A wire network of four cells at flux 1/5 per square

· 1 2 2 3 3
1 1 1 4 4 ·
1 · 1 · 4 ·

Equal digits mark the unit squares of one cell, and thin wires follow the cells' outlines. With f = 1/5 flux quanta per square, bound the lowest eigenvalue λ of (−i d/ds − a)², where a is the vector potential along a wire and junctions are Kirchhoff. In a superconductor, λ sets the Little–Parks shift of Tc.

Bounds are rounded outwards (lower ones down, upper ones up). Percentages come from the printed bounds.

From the picture's lower left corner, the junctions are at A(2, 3), B(4, 3), C(3, 2), D(4, 2), E(5, 2), F(3, 1). A ring of length P whose flux is δ from an integer costs at least (2πδ/P)². Share out each wire's kinetic energy among rings:

cells enclosed | wires | P | flux | level | share | share×level ≥
1 | AC AF CF | 14 | 6/5 | π²/1225 | 3/20 | 0.0012
2 | AB AC BD CD | 6 | 2/5 | 4π²/225 | 3/20 | 0.0263
3 | BD BE DE | 6 | 2/5 | 4π²/225 | 1/10 | 0.0175
4 | CD CF DE EF | 8 | 3/5 | π²/100 | 1/5 | 0.0197
1, 2 | AB AF BD CD CF | 16 | 8/5 | π²/400 | 13/20 | 0.0160
1, 2, 3, 4 | AB AF BE EF | 22 | 13/5 | 4π²/3025 | 1/5 | 0.0026

No wire's shares may exceed 1 in all, and each wire collects share×level from every ring through it. The phase θ is for later.

wire | cells beside it | ℓ | θ = 2πf∫x dy | share used | cost per probability
AB | 2 | 2 | 0 | 1 | 0.0263 + 0.0160 + 0.0026 = 0.0449
AC | 1, 2 | 2 | −4π/5 | 3/10 | 0.0012 + 0.0263 = 0.0275
AF | 1 | 11 | 2π/5 | 1 | 0.0012 + 0.0160 + 0.0026 = 0.0198
BD | 2, 3 | 1 | −8π/5 | 9/10 | 0.0263 + 0.0175 + 0.0160 = 0.0598
BE | 3 | 4 | −12π/5 | 3/10 | 0.0175 + 0.0026 = 0.0201
CD | 2, 4 | 1 | 0 | 1 | 0.0263 + 0.0197 + 0.0160 = 0.0620
CF | 1, 4 | 1 | −6π/5 | 1 | 0.0012 + 0.0197 + 0.0160 = 0.0369
DE | 3, 4 | 1 | 0 | 3/10 | 0.0175 + 0.0197 = 0.0372
EF | 4 | 5 | −12π/5 | 2/5 | 0.0197 + 0.0026 = 0.0223

The cheapest wire bounds the whole, so λ ≥ 0.0198, set by AF. From above, London's trial state has constant modulus. If its phase winds (1, 0, 0, 1) times around the cells, its loop currents 2πj obey Kirchhoff's equations, with lengths as resistances and winding − flux as the source:

14j₁ − 2j₂ − j₄ = 1 − 6/5
−2j₁ + 6j₂ − j₃ − j₄ = −2/5
−j₂ + 6j₃ − j₄ = −2/5
−j₁ − j₂ − j₃ + 8j₄ = 1 − 3/5

Thus j ≈ (−0.02419, −0.08287, −0.07596, 0.02712), and Σj×(right side) ≈ 0.07922. Times 4π², over the total length 28, this gives λ ≤ 0.1117. The windings (1, 1, 0, 1) give the next-lowest value, 0.1428.

Solving on each wire gives an exact count. The levels below k² number Σ⌊kℓ/π⌋ plus the negative pivots of the Hermitian matrix with diagonal Σ cot kℓ and off-diagonals −Σexp(iθ)/sin kℓ.

Here every kℓ is below π, so only the pivots count.

k | pivots, A to F | count
0.2143 | 3.37, 5.93, 9.17, 8.57, 3.92, 0.0083 | 0
0.2144 | 3.37, 5.93, 9.16, 8.57, 3.92, −0.00097 | 1

The count gives 0.045924 ≤ λ ≤ 0.045968. The rings reach 43% of that upper bound, and London's exceeds it by 143%.

The three methods at this and other fields:

flux f | rings' bound, best shares | λ | London's bound | windings
1/12 | 0.0245 | 0.0451 to 0.0452 | 0.0495 | (1, 0, 0, 0)
1/6 | 0.0186 | 0.0398 to 0.0399 | 0.0881 | (1, 0, 0, 1)
1/5 | 0.0206 | 0.045924 to 0.045968 | 0.112 | (1, 0, 0, 1)
1/4 | 0.0244 | 0.0529 to 0.0530 | 0.123 | (1, 1, 0, 1)
1/3 | 0.0125 | 0.0341 to 0.0342 | 0.0687 | (2, 1, 1, 1)
5/12 | 0.0245 | 0.0443 to 0.0444 | 0.0455 | (2, 1, 1, 1)
1/2 | 0.0173 | 0.0228 to 0.0229 | 0.0473 | (3, 1, 1, 2)